Closed-walk bounds for the Γ-matrix Kitaev model on a bond-depleted body-centred cubic lattice, K = (2, 2, 3)

Spins 3/2, each with five anticommuting Hermitian matrices Γ that square to 1, sit on an infinite body-centred cubic lattice with 3/8 of its bonds removed. Its 3D cell has two sites (A1, A2), and A2(−1,−1,1) is A2 shifted by (−1,−1,1) cells. Each cell's five bonds form three symmetry classes:
class 1, K₁ = 2: A1–A2 (making dimers)
class 2, K₂ = 2: A1–A2(−1,−1,1) (making dimers)
class 3, K₃ = 3: A1–A2(−1,0,0), A1–A2(0,−1,0), A1–A2(0,0,1) (making sheets)
A site uses a different Γ for each of its bonds in H = Σ K ΓᵢΓⱼ. Bound the ground-state energy per site, e, without assuming a flux sector.

Bounds are rounded outwards (lower ones down, upper ones up), and any percentage after “over” down. Gaps come from the printed bounds.

Kitaev's mapping turns H into free Majorana fermions with conserved bond signs uᵢⱼ = −uⱼᵢ = ±1. For the best signs, e = −⟨|ε|⟩/2, averaged over the eigenvalues ε of Mᵢⱼ = iKuᵢⱼ. Row sums show |ε| ≤ 13. The moments μₙ = ⟨εⁿ⟩ count closed walks, and odd loops cancel against their reverses. Let w₁, w₂, w₃, w₄, w₅ be the mean product of iu around these loops, from −1 (π flux) to 1:
w₁: A1–A2–A1(1,0,0)–A2(1,0,0)–A1(1,0,−1)–A2(0,−1,0), six hexagons a cell
w₂: A1–A2(0,−1,0)–A1(1,0,−1)–A2(1,0,0)–A1(1,1,0)–A2(0,0,1), three hexagons a cell
w₃: A1–A2–A1(0,1,0)–A2(0,1,1)–A1(0,1,1)–A2(0,0,1), three hexagons a cell
w₄: A1–A2(0,−1,0)–A1(1,−1,0)–A2(1,−1,1)–A1(1,0,1)–A2(0,0,1), one hexagon a cell
w₅: A1–A2–A1(1,1,−1)–A2(0,1,−1)–A1(0,1,−1)–A2(−1,0,0), three hexagons a cell
With ΣK² = 35 at A1,
  μ₂ = 35
  μ₄ = 2175
  μ₆ = 161255 + 7776w₁ + 5832w₂ + 5832w₃ + 4374w₄ + 2592w₅
  μ₈ = 13074175 + 1772928w₁ + 1290816w₂ + 1290816w₃ + 909792w₄ + 608256w₅ + 787968v
where −1 ≤ v ≤ 1 averages the 54 further loops a cell that 8 steps can trace.

Cauchy–Schwarz gives e ≥ −√μ₂/2 ≥ −2.9581. An even polynomial that touches t = |ε| from above at 4 and 10 uses more:
  377600 + 35376t² − 272t⁴ + t⁶ − 219520t = (t − 4)²(t − 10)²(236 + 28t + t²) ≥ 0.
Averaging gives 219520⟨|ε|⟩ ≤ 1185415 + 7776w₁ + 5832w₂ + 5832w₃ + 4374w₄ + 2592w₅, which is at most 1211821, at w₁ = 1, w₂ = 1, w₃ = 1, w₄ = 1 and w₅ = 1. So e ≥ −1211821/439040 > −2.7602.

For a trial sector, take u = 1 along each bond as listed, but −1 on A1–A2(−1,0,0) and A1–A2(0,0,1), repeated in every cell. Then w₁ = 1, w₂ = 1, w₃ = 1, w₄ = 1 and w₅ = 1, and this sector has μ₄ = 2175 and μ₆ = 187661. Hölder's inequality gives e ≤ −√(μ₂³/μ₄)/2 ≤ −2.2199, and polynomials under |ε| of degree 8 and 32 give −2.5108 and −2.6716. An uncertified band sum is −2.6811.

Any even polynomial above |ε| on [0, 13] bounds e from below once every loop is given its worst flux. A linear program picks one of each degree, and Sturm's theorem checks it. The last two columns describe the uncertified optimum, and like the gap they use the loop relations.
degree | loop types | e ≥ | with loop relations | relative gap to −2.6716 | touches at t | w₁, w₂, w₃, w₄
2 | 0 | −2.9581 | −2.9581 | 11% | 5.9 | –
4 | 0 | −2.8355 | −2.8355 | 6.1% | 5.3, 13.0 | –
6 | 5 | −2.7557 | −2.7557 | 3.1% | 4.5, 9.9 | 1, 1, 1, 1
8 | 12 | −2.7523 | −2.7310 | 2.2% | 4.0, 8.7, 13.0 | 1, 1, 1, 1
10 | 90 | −2.7523 | −2.7118 | 1.5% | 3.5, 7.5, 11.5 | 1, 1, 1, 1
The 2813 loop relations at degree 10 are among the linear inequalities that follow when two loops' signs fix that of a third.

The best lower bound is the table's entry for degree 10 with loop relations, from a separate polynomial that isn't printed. So −2.7118 ≤ e ≤ −2.6716. At degree 10 with the loop relations, w₂ ≤ −0.47 would force e ≥ −2.6713, so over 26% of those hexagons have zero flux; and w₃ ≤ −0.47 would force e ≥ −2.6715, so over 26% of those hexagons have zero flux. The 0.0402 between the bounds is too wide for this energy argument to fix the sign of w₁, w₂ or w₃. Only w₁, w₂ and w₃ were tested in this way.